Ground-state bootstrap of two coupled Kerr oscillators with one- and two-photon driving

Bosonic modes a and b have, with no cut-off on the number of quanta,
  H = a†²a² − 2a†a − 2(a†² + a²) + 2b†²b² − 4b†b + 3(b† + b) − 0.5a†b†ab.
Bound its lowest eigenvalue E₀ on both sides.

Bounds, including derived ones, are rounded outwards (lower ones down, upper ones up). Widths and growth factors come from the printed numbers, and keep two significant digits.

Means are taken in a ground state, averaged over a → −a and complex conjugation, so they are real. The equations of motion are
  [a, H] = 2a†a² − 0.5b†ab − 4a† − 2a
  [b, H] = −0.5a†ab + 4b†b² − 4b + 3
Stationarity, ⟨[O, H]⟩ = 0, gives
  O = b: −0.5⟨a†ab⟩ + 4⟨b†b²⟩ − 4⟨b⟩ + 3 = 0
  O = a²: 4⟨a†a³⟩ − ⟨b†a²b⟩ − 2⟨a²⟩ − 8⟨a†a⟩ − 4 = 0
  O = b²: −⟨a†ab²⟩ + 8⟨b†b³⟩ − 4⟨b²⟩ + 6⟨b⟩ = 0
No operator lowers the ground energy, so ⟨O†[H, O]⟩ ≥ 0:
  O = a: −2⟨a†²a²⟩ + 0.5⟨a†b†ab⟩ + 4⟨a²⟩ + 2⟨a†a⟩ ≥ 0
  O = a†: 2⟨a†²a²⟩ − 0.5⟨a†b†ab⟩ − 4⟨a²⟩ + 2⟨a†a⟩ − 0.5⟨b†b⟩ − 2 ≥ 0
  O = b: 0.5⟨a†b†ab⟩ − 4⟨b†²b²⟩ + 4⟨b†b⟩ − 3⟨b⟩ ≥ 0
  O = b†: −0.5⟨a†b†ab⟩ + 4⟨b†²b²⟩ − 0.5⟨a†a⟩ + 4⟨b†b⟩ + 3⟨b⟩ − 4 ≥ 0
  O = a†a: 8⟨a²⟩ ≥ 0
  O = a†b: 2.5⟨a†²b†a²b⟩ − 4.5⟨a†b†²ab²⟩ − 4⟨b†a²b⟩ + 7⟨a†b†ab⟩ − 4.5⟨b†²b²⟩ − 3⟨a†ab⟩ + 2⟨b†b⟩ − 3⟨b⟩ ≥ 0

For a short certificate, H equals −25 + v†Gv, where the positive pivots of G's Gaussian elimination show that it is a sum of squares:
  v = (a², b†b, a†a, b, b†, 1), G = [0.558, 0, 0, 0, 0, −2; 0, 2, −0.25, −0.834, 0.834, −3.77; 0, −0.25, 0.442, 0.104, −0.104, −1.221; 0, −0.834, 0.104, 0.998, 0, 2.98; 0, 0.834, −0.104, 0, 0.542, −0.814; −2, −3.77, −1.221, 2.98, −0.814, 24.458], pivots ≈ 0.56, 2.0, 0.41, 0.65, 0.0082, 0.16
So E₀ ≥ −25.

By themselves, squares O†O with O above degree 2 add nothing, since their leading terms can't cancel. They count in the rows that impose both ⟨O†O⟩ ≥ 0 and ⟨O†[H, O]⟩ ≥ 0. The table has the least and greatest ⟨H⟩ that the constraints allow, for all O up to a degree, from exactly checked semidefinite duals. The width between them is relative to 2.48, the best upper bound's gain over the best coherent state, whose energy is about −20.737.

constraints | free moments | lower | upper | width | seconds
squares only | 21 | −23.46 | none | — | 0.03
both, degree 2 | 29 | −23.46 | −12.81 | 4.3 | 0.08
both, degree 3 | 66 | −23.33 | −22.13 | 0.48 | 0.4
both, degree 4 | 123 | −23.2227 | −23.207 | 0.0063 | 3
both, degree 5 | 204 | −23.22156551 | −23.2189 | 0.0011 | 41

A trial state with 30 oscillator states a mode gives E₀ ≤ −23.22156550. With constraints left out at degree 4, each bound's distance from the opposite end of the best interval, [−23.22156551, −23.22156550], grows by the factor in brackets:

restriction | lower | upper
O above degree 2 only annihilates | −23.40 (×160) | −20.36 (×200)
O above degree 2 has at most one creation operator | −23.252 (×27) | −22.93 (×20)
no O above degree 2 mixes modes | −23.39 (×150) | −20.67 (×180)
⟨O†[H, O]⟩ ≥ 0 only to degree 3, stationarity kept | −23.2228 (×1.1) | −23.194 (×1.9)
⟨O†O⟩ only to degree 3 | −23.233 (×10) | −23.143 (×5.4)

With ⟨H⟩ at most the trial state's energy, the constraints bound other means, beside uncertified values.

mean of | certified at degree 4 | an optimum with squares only
a†a | [3.7255, 3.7282] | 3.77
b†b | [2.34910, 2.34944] | 2.36
a†²a² | [12.814, 12.832] | 12.62
a†² + a² | [7.0547, 7.0596] | 7.01
a†b†ab | [8.8671, 8.8745] | 8.96

The best coherent state, rounded to a = 1.9 and b = −1.4, gives E₀ ≤ −20.722. The ratio ⟨a†²a²⟩/⟨a†a⟩² is in [0.9219, 0.9246], so the number distribution is narrower than Poisson's. The covariance of a†a and b†b is positive, in [0.107, 0.123].